Energy bounds for the spin-½ Heisenberg chain with bonds from the substitution A → AB, B → BAA

An infinite chain has spins Sₙ of length ½ (ħ = 1). A bond of type A adds −0.5 Sₙ·Sₙ₊₁ to H, and one of type B adds Sₙ·Sₙ₊₁. The letters are those of the infinite word that A → AB, B → BAA generates. Bound the ground-state energy per site, e.

Bounds are rounded outwards (lower ones down, upper ones up). Gaps come from the printed bounds.

The word begins ABBAABAAABABBAAABABABBAA. The letter counts transform by [[1, 2], [1, 1]], with leading eigenvalue 1 + √2, so A and B have frequencies 2 − √2 and −1 + √2. Counting longer words in the substituted ones gives theirs likewise. Share each term equally among the windows of three spins that hold it. H is the sum of the windows' operators, so e is at least the mean of their lowest levels.

bonds | frequency | operator | lowest level
AA | (2 − √2)/2 | −0.25 S₁·S₂ − 0.25 S₂·S₃ | −0.125
AB | (2 − √2)/2 | −0.25 S₁·S₂ + 0.5 S₂·S₃ | −(1 + 2√7)/16 ≈ −0.3932
BA | (2 − √2)/2 | 0.5 S₁·S₂ − 0.25 S₂·S₃ | −(1 + 2√7)/16 ≈ −0.3932
BB | (−4 + 3√2)/2 | 0.5 S₁·S₂ + 0.5 S₂·S₃ | −0.5

So e ≥ −0.3277.

On four spins equal shares give −0.3186. Shares may depend on the word, if they still add up along the chain. These optimized and rounded ones do better:

bonds | frequency | operator | lowest level
AAA | (−4 + 3√2)/2 | −0.5 S₂·S₃ | −0.125
AAB | 3 − 2√2 | −0.25 S₂·S₃ | −0.0625
ABA | 3 − 2√2 | −0.25 S₁·S₂ + S₂·S₃ − 0.25 S₃·S₄ | −(1 + 2√7)/8 ≈ −0.786438
ABB | (−4 + 3√2)/2 | −0.25 S₁·S₂ + 0.5 S₂·S₃ + 0.5 S₃·S₄ | −0.547134
BAA | 3 − 2√2 | −0.25 S₂·S₃ | −0.0625
BAB | (−4 + 3√2)/2 | 0 | 0
BBA | (−4 + 3√2)/2 | 0.5 S₁·S₂ + 0.5 S₂·S₃ − 0.25 S₃·S₄ | −0.547134

So e ≥ −0.3044.

On five spins equal shares give −0.3110. These optimized and rounded ones do better:

bonds | frequency | operator | lowest level
AAAB | (−4 + 3√2)/2 | −0.4 S₂·S₃ | −0.1
AABA | (−4 + 3√2)/2 | −0.4 S₂·S₃ + 0.6 S₃·S₄ − 0.1 S₄·S₅ | −(1 + 2√91)/40 ≈ −0.5020
AABB | (10 − 7√2)/2 | −0.5 S₂·S₃ + 0.5 S₃·S₄ + 0.4 S₄·S₅ | −0.5475
ABAA | (10 − 7√2)/2 | −0.1 S₁·S₂ + 0.4 S₂·S₃ − 0.4 S₃·S₄ | (1 − 2√61)/40 ≈ −0.3655
ABAB | (−4 + 3√2)/2 | −0.1 S₁·S₂ + 0.2 S₂·S₃ − 0.1 S₃·S₄ | −√3/10 ≈ −0.1732
ABBA | (−4 + 3√2)/2 | 0.5 S₂·S₃ + 0.6 S₃·S₄ − 0.4 S₄·S₅ | −0.625
BAAA | (−4 + 3√2)/2 | −0.1 S₃·S₄ | −0.025
BAAB | (10 − 7√2)/2 | 0 | 0
BABA | (10 − 7√2)/2 | 0.2 S₁·S₂ − 0.2 S₂·S₃ + 0.6 S₃·S₄ − 0.1 S₄·S₅ | −0.6113
BABB | −7 + 5√2 | 0.2 S₁·S₂ − 0.3 S₂·S₃ + 0.5 S₃·S₄ + 0.4 S₄·S₅ | −0.6317
BBAA | (−4 + 3√2)/2 | −0.1 S₃·S₄ | −0.025

So e ≥ −0.2975.

From above, cut the chain into blocks in symmetrized ground states, so that cut bonds average to zero. For example, open blocks have ground energies −0.125 for A, −0.750 for B, −0.375 for AAA, −0.908 for AAB, −0.866 for ABA, −1.094 for ABB and −1.521 for BAB. Optimized cuts give e ≤ −0.243 for blocks of up to 2 spins, −0.274 for 4, −0.281 for 6, −0.2844 for 8, −0.2867 for 10, −0.2873 for 12 and −0.2881 for 14. With up to six, the main blocks are BAAAB (30% of the spins), AABBA (18%) and BABB (15%). After 8 substitutions A and B become blocks of 985 and 1393 spins that tile the chain with the frequencies of A and B. On them, matrix-product states of bond dimension 16 have energies of at most −286.87 and −405.80, so the mean energy over the mean length gives e ≤ −0.29127.

In the optimized lower bounds below, each window may pass to the next any operator on their common spins, which can beat the shares printed above. A gap is the distance to −0.29127, as a fraction of |e| ≈ 0.29127.

spins | words | equal shares | gap | optimized | gap | time
3 | 4 | −0.3277 | 13% | −0.3277 | 13% | 0.1 s
4 | 7 | −0.3186 | 9.4% | −0.2991 | 2.7% | 0.4 s
5 | 11 | −0.3110 | 6.8% | −0.2948 | 1.2% | 0.8 s
6 | 15 | −0.308 | 5.7% | −0.2936 | 0.80% | 1 s
7 | 18 | −0.305 | 4.7% | −0.29215 | 0.30% | 3 s
8 | 22 | −0.303 | 4.0% | −0.29206 | 0.27% | 26 s

Hence −0.29206 ≤ e ≤ −0.29127. The lower bound comes from the optimized windows of eight spins in this table, by a separate certificate that is not printed.